Sturmian bounds for He₄H₅¹²⁺ as an evenly spaced chain

Nuclei 1–9, of charges 2, 1, 1, 2, 1, 2, 1, 1, 2, are fixed on the z axis at 0, 0.6, 1.2, 1.8, 2.4, 3, 3.6, 4.2 and 4.8. An electron in ℝ³, at distances r₁, …, r₉ from them, has H = −½Δ − 2/r₁ − 1/r₂ − 1/r₃ − 2/r₄ − 1/r₅ − 2/r₆ − 1/r₇ − 1/r₈ − 2/r₉ in atomic units. We enclose its ground energy E.

Bounds are rounded outwards (lower ones down, upper ones up), and the ratios Mv/v up for E's lower bound and down for its upper one. Gaps and percentages of −E come from the printed bounds.

The point group D∞h makes the sites within {1,9}, {2,8}, {3,7} and {4,6} equivalent. The table gives the distances Rᵢⱼ, the potential of the other charges Zⱼ, and ⟨H⟩ (rounded up) in each nucleus's own 1s orbital. Distances, overlaps and matrices are shown rounded, but used unrounded.
site | to 1,9 | to 2,8 | to 3,7 | to 4,6 | to 5 | Σ Zⱼ/Rᵢⱼ | 1s energy
1 | 4.8 | 0.6, 4.2 | 1.2, 3.6 | 1.8, 3 | 2.4 | 5.63 | −7.26
2 | 0.6, 4.2 | 3.6 | 0.6, 3 | 1.2, 2.4 | 1.8 | 9.14 | −6.83
3 | 1.2, 3.6 | 0.6, 3 | 2.4 | 0.6, 1.8 | 1.2 | 9.92 | −7.40
4 | 1.8, 3 | 1.2, 2.4 | 0.6, 1.8 | 1.2 | 0.6 | 8.58 | −9.84
5 | 2.4 (×2) | 1.8 (×2) | 1.2 (×2) | 0.6 (×2) | – | 11.1 | −7.93
Site 4 gives E ≤ −9.84, and merging all 13 units of charge gives E ≥ −84.5.

In the inner product of −½Δ + k²/2, k/rᵢ = Σₙ Pᵢₙ/n, where Pᵢₙ projects on the n² Sturmians of shell n about site i (hydrogen orbitals, all with exponent k). So H ≥ −k²/2 exactly when K = Σ ZᵢPᵢₙ/n is at most k (Birman–Schwinger). Past shell N, replacing 1/n by 1/(N+1) raises K and gives a lower bound on E, while replacing it by 0 gives an upper bound. As Σₙ Pᵢₙ = 1, either leaves a finite matrix.

For N = 1, K ≤ 6.5 + ½Σ ZᵢPᵢ₁, and that sum's nonzero eigenvalues are those of Mᵢⱼ = S(Rᵢⱼ)Zⱼ, with the overlap S(R) = (1+kR)e^(−kR). For a positive v, the top one lies between the least and greatest (Mv)ᵢ/vᵢ (Collatz–Wielandt). At k = 7.6, S(0.6) = 0.058, S(1.2) = 0.0011 and the rest are under 0.0005. Here are M, with its columns summed over equivalent sites, and a v:
M | 1,9 | 2,8 | 3,7 | 4,6 | 5 | v | Mv/v
1 | 2.000 | 0.058 | 0.001 | <0.001 | <0.001 | 1 | 2.060
2 | 0.116 | 1.000 | 0.058 | 0.002 | <0.001 | 1 | 1.177
3 | 0.002 | 0.058 | 1.000 | 0.116 | 0.001 | 1 | 1.178
4 | <0.001 | 0.001 | 0.058 | 2.002 | 0.058 | 1 | 2.120
5 | <0.001 | <0.001 | 0.002 | 0.233 | 1 | 1 | 1.235
So K ≤ 6.5 + 2.120/2 ≤ 7.6, and E ≥ −28.88.
For the upper bound, K ≥ Σ ZᵢPᵢ₁. At k = 3, S(0.6) = 0.463, S(1.2) = 0.126, S(1.8) = 0.029, S(2.4) = 0.0061, S(3) = 0.0012 and the rest are under 0.0005. Here are M, with its columns summed over equivalent sites, and a v:
M | 1,9 | 2,8 | 3,7 | 4,6 | 5 | v | Mv/v
1 | 2.000 | 0.463 | 0.126 | 0.060 | 0.006 | 2 | 3.271
2 | 0.926 | 1.000 | 0.464 | 0.264 | 0.029 | 3 | 3.161
3 | 0.252 | 0.464 | 1.006 | 0.983 | 0.126 | 5 | 3.134
4 | 0.060 | 0.132 | 0.492 | 2.251 | 0.463 | 8 | 3.028
5 | 0.024 | 0.058 | 0.251 | 1.851 | 1 | 7 | 3.327
So K reaches 3.028 ≥ 3, and E ≤ −4.5.

More shells, with k tuned, give these bounds in interval arithmetic. Only functions invariant under D∞h are needed, as the ground state is positive.
N | functions | tail 13/(N+1) | lower | upper | gap/(−E) | time
1 | 5 | 13/2 | −28.3 | −4.6 | 222% | 0.1 s
2 | 14 | 13/3 | −16.9 | −6.2 | 100% | 0.1 s
3 | 28 | 13/4 | −13.4 | −7.5 | 55% | 80 ms
4 | 46 | 13/5 | −12.0 | −8.4 | 34% | 70 ms
6 | 96 | 13/7 | −11.1 | −9.7 | 13% | 0.1 s
8 | 164 | 13/9 | −10.80 | −10.37 | 4.0% | 0.2 s
12 | 354 | 1 | −10.715 | −10.635 | 0.75% | 0.6 s
16 | 616 | 13/17 | −10.701 | −10.672 | 0.27% | 1.6 s
20 | 950 | 13/21 | −10.697 | −10.682 | 0.14% | 2.7 s
From N = 12 to 20 the gap falls like N^−3.3. The upper bound passes site 4's −9.84 by N = 8. An uncertified Ritz calculation in 423 Gaussians gives −10.691.

A cut only misprices the weight beyond it. Here, uncertified, are the N = 20 trial state's weights ⟨Pᵢₙ⟩ in percent, the Gaussians' ⟨1/rᵢ⟩ = −∂E/∂Zᵢ, and the same derivative of the N = 2 lower bound.
site | n=1 | 2 | 3 | 4 | 5 | 6 | 7 | 8 | n>8 | ⟨1/rᵢ⟩ | at N=2
1 | 0.1 | 0.5 | 1.9 | 6.1 | 13.1 | 18.9 | 18.6 | 14.1 | 26.7 | 0.444 | 1.75
2 | 0.9 | 3.6 | 10.6 | 18.3 | 20.7 | 16.5 | 11.4 | 7.1 | 10.9 | 0.623 | 1.75
3 | 7.7 | 17.5 | 23.2 | 18.3 | 13.7 | 9.2 | 4.6 | 2.1 | 3.7 | 1.01 | 1.94
4 | 33.4 | 24.7 | 19.2 | 12.0 | 6.4 | 1.8 | 1.0 | 0.4 | 1.1 | 1.68 | 3.42
5 | 36.7 | 35.5 | 21.7 | 2.6 | 2.3 | 0.2 | 0.4 | 0.1 | 0.5 | 1.85 | 2.36
So ⟨−½Δ⟩ ≈ −10.69 + 4×0.444 + 2×0.623 + 2×1.01 + 4×1.68 + 1.85 ≈ 2.9. Cutting only some sites from 16 shells to 2 drops the lower bound from −10.71 to −13.28 for {1,9} (24% of −E), −11.57 for {2,8} (8.1%), −11.16 for {3,7} (4.2%), −11.12 for {4,6} (3.8%) and −10.73 for {5} (0.19%).

Changing the charge of {2,8}, at N = 16:
charge | E
0.25 | [−9.781, −9.755]
0.5 | [−10.085, −10.058]
0.75 | [−10.392, −10.363]
1 | [−10.701, −10.672]
1.25 | [−11.016, −10.985]
1.5 | [−11.337, −11.305]
E is concave in it, with slope −2⟨1/r₂⟩. So the chords from 1 to 0.25 and 1.5 prove 0.59 ≤ ⟨1/r₂⟩ ≤ 0.665.